Euler–Rayleigh sums for a confined well on the half-line

(a) A particle on the half-line is kept in 0 < x < 1, with ψ(0) = 0 and ∂ψ/∂n = −2ψ at x = 1. It has H = p² − λv, with ħ = 1 and v = x². Enclose the coupling λ₁ above which it has a negative level. Also bound the next such coupling λ₂ with the same symmetry.
(b) As in (a), with v = x³.
(c) As in (a), with v = x⁴.

Bounds are rounded outwards (lower ones down, upper ones up). Gaps and percentages come from the rounded numbers as printed.

(a) Writing ψ = xf(x) makes f a radial function in 3 dimensions, with ∇²f = f″ + 2f′/x and weight x². The wall sets f′(1) = −3f(1). The regular solution of −∇²f = λvf is Σ(−λ)ᵏfₖ, with f₀ = 1, and each xⁿ in vfₖ puts xⁿ⁺²/((n + 2)(n + 3)) into fₖ₊₁. With cₖ = fₖ(1) + fₖ′(1)/3, Σ(−λ)ᵏcₖ is entire of order ½ and equals Π(1 − λ/λⱼ). Newton's identities give sₖ = Σλⱼ⁻ᵏ, and sₖ^(−1/k) < λ₁ < sₖ₋₁/sₖ.

Order 1:
  f₁ = x⁴/20
  c₁ = 7/60
  s₁ = c₁ = 7/60
so λ₁ ≥ 8.57.

Order 2:
  f₂ = x⁸/1440
  c₂ = 11/4320
  s₂ = c₁s₁ − 2c₂ = 49/3600 − 11/2160 = 23/2700
so λ₁ ≥ 10.83 and λ₁ ≤ 13.7.

Order 3:
  f₃ = x¹²/224640
  c₃ = 1/44928
  s₃ = c₁s₂ − c₂s₁ + 3c₃ = 161/162000 − 77/259200 + 1/14976 = 67/87750
so λ₁ ≥ 10.941 and λ₁ ≤ 11.1568.

Order 4:
  f₄ = x¹⁶/61102080
  c₄ = 19/183306240
  s₄ = c₁s₃ − c₂s₂ + c₃s₁ − 4c₄ = 469/5265000 − 253/11664000 + 7/2695680 − 19/45826560 = 28021/402772500
so λ₁ ≥ 10.94949 and λ₁ ≤ 10.97499.

So 10.94949 ≤ λ₁ ≤ 10.97499, a gap of 0.23% of λ₁ itself. Numerically (uncertified) λ₁ ≈ 10.950415. On the same scale the lower bounds 8.57000, 10.83000, 10.94100 and 10.94949 miss it by 22%, 1.1%, 0.086% and 0.0084%, and the upper bounds 13.70000, 11.15680 and 10.97499 by 25%, 1.9% and 0.22%.

Removing the first term from s₂, which works best, gives λ₂ ≥ (23/2700 − 1/10.97499²)^(−1/2) ≥ 67.9, against about 81.2 (uncertified).

(b) Order 1:
  f₁ = x⁵/30
  c₁ = 4/45
  s₁ = c₁ = 4/45
so λ₁ ≥ 11.25.

Order 2:
  f₂ = x¹⁰/3300
  c₂ = 13/9900
  s₂ = c₁s₁ − 2c₂ = 16/2025 − 13/4950 = 47/8910
so λ₁ ≥ 13.76 and λ₁ ≤ 16.86.

Order 3:
  f₃ = x¹⁵/792000
  c₃ = 1/132000
  s₃ = c₁s₂ − c₂s₁ + 3c₃ = 94/200475 − 13/111375 + 1/44000 = 481/1283040
so λ₁ ≥ 13.8685 and λ₁ ≤ 14.0707.

Order 4:
  f₄ = x²⁰/332640000
  c₄ = 23/997920000
  s₄ = c₁s₃ − c₂s₂ + c₃s₁ − 4c₄ = 481/14434200 − 611/88209000 + 1/1485000 − 23/249480000 = 9595/355658688
so λ₁ ≥ 13.87545 and λ₁ ≤ 13.89612.

So 13.87545 ≤ λ₁ ≤ 13.89612, a gap of 0.15% of λ₁ itself. Numerically (uncertified) λ₁ ≈ 13.876084. On the same scale the lower bounds 11.25000, 13.76000, 13.86850 and 13.87545 miss it by 19%, 0.84%, 0.055% and 0.0046%, and the upper bounds 16.86000, 14.07070 and 13.89612 by 22%, 1.4% and 0.14%.

Removing the first term from s₂, which works best, gives λ₂ ≥ (47/8910 − 1/13.89612²)^(−1/2) ≥ 101.8, against about 119.8 (uncertified).

(c) Order 1:
  f₁ = x⁶/42
  c₁ = 1/14
  s₁ = c₁ = 1/14
so λ₁ ≥ 14.

Order 2:
  f₂ = x¹²/6552
  c₂ = 5/6552
  s₂ = c₁s₁ − 2c₂ = 1/196 − 5/3276 = 41/11466
so λ₁ ≥ 16.722 and λ₁ ≤ 19.976.

Order 3:
  f₃ = x¹⁸/2240784
  c₃ = 1/320112
  s₃ = c₁s₂ − c₂s₁ + 3c₃ = 41/160524 − 5/91728 + 1/106704 = 37/175959
so λ₁ ≥ 16.8165 and λ₁ ≤ 17.0052.

So 16.8165 ≤ λ₁ ≤ 17.0052, a gap of 1.1% of λ₁ itself. Numerically (uncertified) λ₁ ≈ 16.82265. On the same scale the lower bounds 14.0000, 16.7220 and 16.8165 miss it by 17%, 0.60% and 0.037%, and the upper bounds 19.9760 and 17.0052 by 19% and 1.1%.

Removing the first term from s₂, which works best, gives λ₂ ≥ (41/11466 − 1/17.0052²)^(−1/2) ≥ 92.1, against about 165.8 (uncertified).